A sum of squares for the Hubbard model on an open chain of five sites

The operator cᵢσ removes an electron of spin σ, with nᵢσ = c†ᵢσcᵢσ and nᵢ = nᵢ↑ + nᵢ↓. Summing over both spins, over all sites and over the bonds 1–2, 2–3, 3–4, 4–5, H = −Σ t(c†ᵢσcⱼσ + h.c.) + Σ U nᵢ↑nᵢ↓. There are N particles. Enclose the lowest eigenvalue E₀ for
  t = 1; U = 1; N = 5

Bounds are rounded outwards (lower ones down, upper ones up). Unless stated otherwise, percentages come from the rounded numbers as printed.

The aim is to write the energy as a constant plus squares A†A, whose means cannot be negative. H is unchanged by complex conjugation, ↑ ↔ ↓ and the site permutation (1 5)(2 4). Average the ground state over the group that these generate, and write ≃ between operators that then have equal means. Then H ≃ −8c†₁↑c₂↑ − 8c†₂↑c₃↑ + 2n₁↑n₁↓ + 2n₂↑n₂↓ + n₃↑n₃↓. Take
  A₁ = 8c₃↑ − 10c₄↑ + 8c₅↑ − 2n₄↓c₄↑ − n₅↓c₅↑
    A₁†A₁ = 64n₃↑ + 100n₄↑ + 64n₅↑ + 44n₄↑n₄↓ − 15n₅↑n₅↓ − (80c†₃↑c₄↑ − 64c†₃↑c₅↑ + 80c†₄↑c₅↑ + 16n₄↓c†₃↑c₄↑ + 16n₄↓c†₄↑c₅↑ + 8n₅↓c†₃↑c₅↑ − 10n₅↓c†₄↑c₅↑ − 2n₄↓n₅↓c†₄↑c₅↑ + h.c.) ≃ 64n₁↑ + 100n₂↑ + 64n₃↑ − 160c†₁↑c₂↑ + 128c†₁↑c₃↑ − 160c†₂↑c₃↑ − 15n₁↑n₁↓ + 44n₂↑n₂↓ + 20n₁↑c†₁↓c₂↓ − 16n₁↑c†₁↓c₃↓ − 32n₂↑c†₁↓c₂↓ − 32n₂↑c†₂↓c₃↓ + 4n₁↑n₂↑c†₁↓c₂↓
  A₂ = 8c†₁↑ + 9c†₂↑ + 8c†₃↑ − n₁↓c†₁↑ − 2n₂↓c†₂↑
    A₂†A₂ = 209 − 64n₁↑ − 15n₁↓ − 81n₂↑ − 32n₂↓ − 64n₃↑ + 15n₁↑n₁↓ + 32n₂↑n₂↓ − (72c†₁↑c₂↑ + 64c†₁↑c₃↑ + 72c†₂↑c₃↑ − 9n₁↓c†₁↑c₂↑ − 8n₁↓c†₁↑c₃↑ − 16n₂↓c†₁↑c₂↑ − 16n₂↓c†₂↑c₃↑ + 2n₁↓n₂↓c†₁↑c₂↑ + h.c.) ≃ 209 − 79n₁↑ − 113n₂↑ − 64n₃↑ − 144c†₁↑c₂↑ − 128c†₁↑c₃↑ − 144c†₂↑c₃↑ + 15n₁↑n₁↓ + 32n₂↑n₂↓ + 18n₁↑c†₁↓c₂↓ + 16n₁↑c†₁↓c₃↓ + 32n₂↑c†₁↓c₂↓ + 32n₂↑c†₂↓c₃↓ − 4n₁↑n₂↑c†₁↓c₂↓
  A₃ = 4n₁↑ − 4c†₁↑c₂↑ + 9n₁↑n₁↓
    A₃†A₃ = 16n₁↑ + 16n₂↑ + 153n₁↑n₁↓ − 16n₁↑n₂↑ − (16c†₁↑c₂↑ + 36n₁↓c†₁↑c₂↑ + h.c.) ≃ 16n₁↑ + 16n₂↑ − 32c†₁↑c₂↑ + 153n₁↑n₁↓ − 16n₁↑n₂↑ − 72n₁↑c†₁↓c₂↓
  (Σn − 5) ≃ −5 + 4n₁↑ + 4n₂↑ + 2n₃↑, whose mean is 0
Let W = 2A₁†A₁ + 2A₂†A₂ + A₃†A₃ + 3(Σn − 5), and compare it with the energy term by term:
operator | coefficient in W | in 80H
c†₁↑c₂↑ | 2·(−160) + 2·(−144) − 32 = −640 | −640
c†₂↑c₃↑ | 2·(−160) + 2·(−144) = −608 | −640
n₁↑n₁↓ | 2·(−15) + 2·15 + 153 = 153 | 160
n₂↑n₂↓ | 2·44 + 2·32 = 152 | 160
n₃↑n₃↓ | 0 | 80
n₃↑ | 2·64 + 2·(−64) + 3·2 = 6 | 0
c†₁↑c₃↑ | 2·128 + 2·(−128) = 0 | 0
n₂↑c†₂↓c₃↓ | 2·(−32) + 2·32 = 0 | 0
n₁↑c†₁↓c₃↓ | 2·(−16) + 2·16 = 0 | 0
n₂↑ | 2·100 + 2·(−113) + 16 + 3·4 = 2 | 0
n₁↑c†₁↓c₂↓ | 2·20 + 2·18 − 72 = 4 | 0
n₁↑ | 2·64 + 2·(−79) + 16 + 3·4 = −2 | 0
n₂↑c†₁↓c₂↓ | 2·(−32) + 2·32 = 0 | 0
n₁↑n₂↑c†₁↓c₂↓ | 2·4 + 2·(−4) = 0 | 0
n₁↑n₂↑ | −16 | 0
1 | 2·209 + 3·(−5) = 403 | 0
So 80H ≃ W − 403 + 2n₁↑ − 2n₂↑ − 6n₃↑ − 32c†₂↑c₃↑ + 7n₁↑n₁↓ + 16n₁↑n₂↑ + 8n₂↑n₂↓ + 80n₃↑n₃↓ − 4n₁↑c†₁↓c₂↓. As ⟨W⟩ ≥ 0 and products of n's have means in [0, 1] and the other terms in [−½, ½], E₀ ≥ (−403 − 2 − 6 − 16 − 2)/80 = −5.3625.

For an upper bound, take the product (unnormalized; a ket lists its sites' occupations 0, ↑, ↓ or 2, and its own creation operators stand in the order of those sites, ↑ before ↓):
  2|2↑0⟩ + 3|20↑⟩ − 3|↑20⟩ − 3|↑↑↓⟩ + 5|↑↓↑⟩ − 3|↑02⟩ − 2|↓↑↑⟩ + 3|02↑⟩ − 2|0↑2⟩ on sites 1, 2 and 3, with ⟨c†₁↑c₂↑⟩ = ⟨c†₁↓c₂↓⟩ = 27/82, ⟨c†₂↑c₃↑⟩ = ⟨c†₂↓c₃↓⟩ = 15/41, ⟨n₁↑n₁↓⟩ = ⟨n₃↑n₃↓⟩ = 13/82, ⟨n₂↑n₂↓⟩ = 9/41
  3|20⟩ + 4|↑↓⟩ − 4|↓↑⟩ + 3|02⟩ on sites 4 and 5, with ⟨c†₄↑c₅↑⟩ = ⟨c†₄↓c₅↓⟩ = 12/25, ⟨n₄↑n₄↓⟩ = ⟨n₅↑n₅↓⟩ = 9/50
The blocks are created one after another. Between two of them, hopping has mean 0, and densities are independent. This gives −4·(27/82) − 4·(15/41) − 4·(12/25) = −4818/1025 from the hopping and 2·(13/82) + 9/41 + 2·(9/50) = 919/1025 from the interaction. So ⟨H⟩ = −3899/1025 ≤ −3.8039.

Hence −5.3625 ≤ E₀ ≤ −3.8039, a gap of 33% of the energy that the trial state gains by hopping (4.700). Numerically (uncertified) E₀ ≈ −4.4023, so the lower bound has 62% of the slack. Of the unrounded lower bound's slack in the ground state, in shares rounded to add up, the squares in turn hold 17%, 22%, 19%, and the leftover terms 42%.